A Delsarte–Yudin test of the axes through a Reed–Solomon code of length 5 and dimension 2 over GF(11) as a ground state of 1/r⁴ on ℝP⁴⁹

N = 121 undirected axes in ℝ⁵⁰ act as classical particles. Two at an angle θ have the distance r = sin θ. The energy E sums 1/r⁴ over all 7260 pairs, and E₀ is its minimum. The candidate is the axes through the values of all polynomials of degree below 2 over GF(11) at 5 fixed points, with each symbol replaced by a vertex of a regular simplex in ℝ¹⁰ centred at 0 and the whole vector normalized.

Bounds are rounded outwards (lower ones down, upper ones up). Unlike other decimals, differences from a bound (also as percentages) use its printed value.

Words that differ in w places have the inner product 1 − (11/50)w. Any 2 symbols determine a word, so inclusion–exclusion counts its partners as 50 at w = 4, 70 at w = 5. For axes these inner products are squared.

With t = cos²θ, a pair has f(t) = 1/(1 − t)². The zonal polynomials of ℝP⁴⁹ are P₁ = (50t − 1)/49, P₂ = (936t² − 104t + 1)/833, P₃ = (58464t³ − 15120t² + 810t − 5)/44149, … Decimals are calculated from unrounded values, and then rounded.
t | partners n | f | P₁ | P₂ | P₃
1/100 | 70 | 10000/9801 | −1/98 | 67/1041250 | 3.7293×10⁻⁵
9/625 | 50 | 390625/379456 | −1/175 | −0.00036436 | 8.3882×10⁻⁵
So E/N = ½ Σ n f = 61.4464978. The candidate's structure factors S_k = 1 + Σ n P_k are S₁ = 0, S₂ = 0.98629, S₃ = 1.0068, so it's a 1-design. Any configuration's S_k are sums of squares, and for h = Σ c_k P_k,
2E/N = 121c₀ − h(1) + Σ n (f − h) + Σ_(k≥1) c_k S_k.
A bound needs h ≤ f and c₁, c₂, … ≥ 0.

Interpolating f at its own 1/100, 1/100, 9/625, 9/625 gives Newton coefficients 10000/9801, 2.0612203, 3.14167146, 4.25325425, and h = 1.04391122 + 2.34822439 P₁ + 3.64467675 P₂ + 3.21183843 P₃. It proves E₀/N ≥ 58.032, and misses the candidate by (c₂S₂ + c₃S₃)/2 ≈ 3.41.

With S₁ = 0 the 120 partners have the mean t = 71/6000, so Jensen's inequality suggests a tangent nearby. At t = 1/85, f = 7225/7056 and f′ = 614125/296352, so the tangent is h = 88145/84672 + (24565/12096) P₁. The slack f − h = (7225/296352)(t − 1/85)²(127 − 85t)/(1 − t)² is nonnegative on [0, 1). Hence E₀/N ≥ (121c₀ − h(1))/2 = (121 × 88145/84672 − 7225/2352)/2, and
61.445607 ≤ E₀/N ≤ 61.446498.

These bounds differ by 0.000891, which is 0.075% of the 1.19 saved over random positions. Of the slack, 38.4% comes from t = 1/100 and 61.6% from t = 9/625.